A self-gravitating Bose mixture of 3 + 8 particles with masses 1 and 5

In the 3D continuum (ħ = 1), 3 bosons A of mass 1 and 8 bosons B of mass 5 attract through −g/r, with g = 1 for AA, 25 for BB and 5 for AB. Bound the lowest energy E at zero total momentum.

Final and intermediate bounds are rounded outwards (lower ones down, upper ones up). Gaps come from the printed bounds.

1. Sharing the kinetic energy. Give like pairs k = (pᵢ − pⱼ)/2, and unlike ones, with i in A, k = xpᵢ − ypⱼ, where x + y = 1. Each k is conjugate to its pair's separation, so if the kinetic energy is Σ ak², H is a sum of hydrogen atoms, each at least −g²/(4a). Let S and S′ be each species' sum of p², and ±Q its total momentum. Then Σ k² is (3S − Q²)/4 over AA, (8S′ − Q²)/4 over BB, and 8x²S + 3y²S′ + 2xyQ² over AB. Matching the kinetic energy fixes the three a. The best x below comes from a scan.
x = 5/6: (2/43)(3S − Q²)/4 + (2/43)(8S′ − Q²)/4 + (18/215)(50S/9 + S′/12 + 5Q²/18) = S/2 + S′/10,
so E ≥ −(3·1²/(2/43) + 28·25²/(2/43) + 24·5²/(18/215))/4 ≥ −95900.
x = 0.9: (58/9375)(3S − Q²)/4 + (458/9375)(8S′ − Q²)/4 + (86/1125)(6.48S + 0.03S′ + 0.18Q²) = S/2 + S′/10,
so E ≥ −(3·1²/(58/9375) + 28·25²/(458/9375) + 24·5²/(86/1125))/4 ≥ −91700.

2. Local energy. For ψ > 0, E is at least the least Hψ/ψ (Barta). Take a product of e^(−cr) over pairs, with c = μg and μ the reduced mass. Every 1/r cancels, each pair leaves −c²/(2μ), and each angle leaves −w cos θ, with w the product of the corner's two c over its mass. Maximize each triangle's three angles together. With unit vectors eᵢ along the opposite sides, taken round the triangle, Σ wᵢ cos θᵢ = w₁w₂w₃(Σ 1/wᵢ² − |Σ eᵢ/wᵢ|²)/2. Drop the square, unless one 1/w outweighs the other two: then the maximum is on a line, the two larger w less the smallest. Here c = 1/2 for AA, 125/2 for BB and 25/6 for AB, and the pairs leave −3·(1/4) − 28·(3125/4) − 24·(125/12) = −88503/4.
One triangle AAA: w = 1/4, 1/4, 1/4 give at most 3·(1/4)/2 = 0.375
24 triangles AAB: w = 25/12, 25/12, 125/36 give at most ((125/36)·(25/12)/(25/12) + (125/36)·(25/12)/(25/12) + (25/12)·(25/12)/(125/36))/2 ≤ 4.098
84 triangles ABB: w = 625/36, 625/12, 625/12 give at most 625/12 + 625/12 − 625/36 ≤ 86.81
56 triangles BBB: w = 3125/4, 3125/4, 3125/4 give at most 3·(3125/4)/2 ≤ 1172
So E ≥ −88503/4 − 0.375 − 24·4.098 − 84·86.81 − 56·1172 ≥ −95200.

3. Product states. Any state bounds E from above, by −V²/(4T) after the best dilation, where V is its attraction and T its kinetic energy less the centre of mass's. N particles of mass m add N(1/m − 1/43)⟨p²⟩/2 to T. Clouds from e^(−ar) and e^(−br) have ⟨1/r₁₂⟩ = ab(a² + 3ab + b²)/(a + b)³, which is 5a/8 at a = b. For e^(−ar²/2) and e^(−br²/2) it's 2√(ab/(π(a + b))). T is 63/43 of an A's ⟨p²⟩ plus 152/215 of a B's.
With A in e^(−r) and B in e^(−8r), T = 63/43 + (152/215)·64 = 10043/215 and V = 3·5·1/8 + 700·5·8/8 + 120·8·(1² + 3·8 + 8²)/9³ ≥ 3619.0. So E ≤ −3619.0²/(4·(10043/215)) ≤ −70000.
With A in e^(−r²/2) and B in e^(−20r²), T = 1.5·(63/43 + (152/215)·40) = 3837/86 and V = (2/√π)(3·√(1/2) + 700·√20 + 120·√(40/41)) ≥ 3668.5. So E ≤ −3668.5²/(4·(3837/86)) ≤ −75400.

Result: −91700 ≤ E ≤ −75400. Relative to the trial state's total binding, 75400, the gaps are 27.2% (shared kinetic energy at x = 5/6), 21.6% (shared kinetic energy at x = 0.9) and 26.3% (local energy).

Second case. 3 bosons A of mass 1 and 8 bosons B of mass 5 attract through −g/r, with g = 1 for AA, 1 for BB and 1 for AB.

1. Sharing the kinetic energy.
x = 5/6: (2/43)(3S − Q²)/4 + (2/43)(8S′ − Q²)/4 + (18/215)(50S/9 + S′/12 + 5Q²/18) = S/2 + S′/10,
so E ≥ −(3·1²/(2/43) + 28·1²/(2/43) + 24·1²/(18/215))/4 = −5719/24 ≥ −238.3.
x = 0.8: (414/6125)(3S − Q²)/4 + (274/6125)(8S′ − Q²)/4 + (43/490)(5.12S + 0.12S′ + 0.32Q²) = S/2 + S′/10,
so E ≥ −(3·1²/(414/6125) + 28·1²/(274/6125) + 24·1²/(43/490))/4 ≥ −236.0.

2. Local energy. Here c = 1/2 for AA, 5/2 for BB and 5/6 for AB, and the pairs leave −3·(1/4) − 28·(5/4) − 24·(5/12) = −183/4.
One triangle AAA: w = 1/4, 1/4, 1/4 give at most 3·(1/4)/2 = 0.375
24 triangles AAB: w = 5/12, 5/12, 5/36 give at most 5/12 + 5/12 − 5/36 ≤ 0.6945
84 triangles ABB: w = 25/36, 5/12, 5/12 give at most ((25/36)·(5/12)/(5/12) + (25/36)·(5/12)/(5/12) + (5/12)·(5/12)/(25/36))/2 ≤ 0.8195
56 triangles BBB: w = 5/4, 5/4, 5/4 give at most 3·(5/4)/2 = 1.875
So E ≥ −183/4 − 0.375 − 24·0.6945 − 84·0.8195 − 56·1.875 ≥ −236.7.

3. Product states. T is 63/43 of an A's ⟨p²⟩ plus 152/215 of a B's.
With A in e^(−3r) and B in e^(−7r), T = (63/43)·9 + (152/215)·49 = 10283/215 and V = 3·5·3/8 + 28·5·7/8 + 24·3·7·(3² + 3·3·7 + 7²)/10³ ≥ 189.10. So E ≤ −189.10²/(4·(10283/215)) ≤ −186.9.
With A in e^(−r²/2) and B in e^(−5r²/2), T = 1.5·(63/43 + (152/215)·5) = 15/2 and V = (2/√π)(3·√(1/2) + 28·√(5/2) + 24·√(5/6)) ≥ 77.070. So E ≤ −77.070²/(4·(15/2)) ≤ −197.9.

Result: −236.0 ≤ E ≤ −197.9. Relative to the trial state's total binding, 197.9, the gaps are 20.4% (shared kinetic energy at x = 5/6), 19.3% (shared kinetic energy at x = 0.8) and 19.6% (local energy). Alone, each species' energy is at least −N²(N − 1)mg²/16 (Hall–Post), or −9/8 − 140 in all, so mixing gains at least 56.7.

Third case. 3 bosons A of mass 1 and 8 bosons B of mass 5 attract through −g/r, with g = 2 for AA, 1 for BB and 1 for AB.

1. Sharing the kinetic energy.
x = 5/6: (2/43)(3S − Q²)/4 + (2/43)(8S′ − Q²)/4 + (18/215)(50S/9 + S′/12 + 5Q²/18) = S/2 + S′/10,
so E ≥ −(3·2²/(2/43) + 28·1²/(2/43) + 24·1²/(18/215))/4 = −860/3 ≥ −286.7.
x = 3/4: (122/1215)(3S − Q²)/4 + (10/243)(8S′ − Q²)/4 + (344/3645)(9S/2 + 3S′/16 + 3Q²/8) = S/2 + S′/10,
so E ≥ −(3·2²/(122/1215) + 28·1²/(10/243) + 24·1²/(344/3645))/4 ≥ −263.6.

2. Local energy. Here c = 1 for AA, 5/2 for BB and 5/6 for AB, and the pairs leave −3 − 28·(5/4) − 24·(5/12) = −48.
One triangle AAA: w = 1, 1, 1 give at most 3·1/2 = 1.5
24 triangles AAB: w = 5/6, 5/6, 5/36 give at most 5/6 + 5/6 − 5/36 ≤ 1.528
84 triangles ABB: w = 25/36, 5/12, 5/12 give at most ((25/36)·(5/12)/(5/12) + (25/36)·(5/12)/(5/12) + (5/12)·(5/12)/(25/36))/2 ≤ 0.8195
56 triangles BBB: w = 5/4, 5/4, 5/4 give at most 3·(5/4)/2 = 1.875
So E ≥ −48 − 1.5 − 24·1.528 − 84·0.8195 − 56·1.875 ≥ −260.1.

3. Product states. T is 63/43 of an A's ⟨p²⟩ plus 152/215 of a B's.
With A in e^(−5r) and B in e^(−11r), T = (63/43)·25 + (152/215)·121 = 26267/215 and V = 6·5·5/8 + 28·5·11/8 + 24·5·11·(5² + 3·5·11 + 11²)/16³ ≥ 311.47. So E ≤ −311.47²/(4·(26267/215)) ≤ −198.5.
With A in e^(−3r²/2) and B in e^(−13r²/2), T = 1.5·((63/43)·3 + (152/215)·13) = 8763/430 and V = (2/√π)(6·√(3/2) + 28·√(13/2) + 24·√(39/16)) ≥ 131.12. So E ≤ −131.12²/(4·(8763/430)) ≤ −210.9.

Result: −260.1 ≤ E ≤ −210.9. Relative to the trial state's total binding, 210.9, the gaps are 35.9% (shared kinetic energy at x = 5/6), 25.0% (shared kinetic energy at x = 3/4) and 23.3% (local energy). Alone, each species' energy is at least −N²(N − 1)mg²/16 (Hall–Post), or −9/2 − 140 in all, so mixing gains at least 66.4.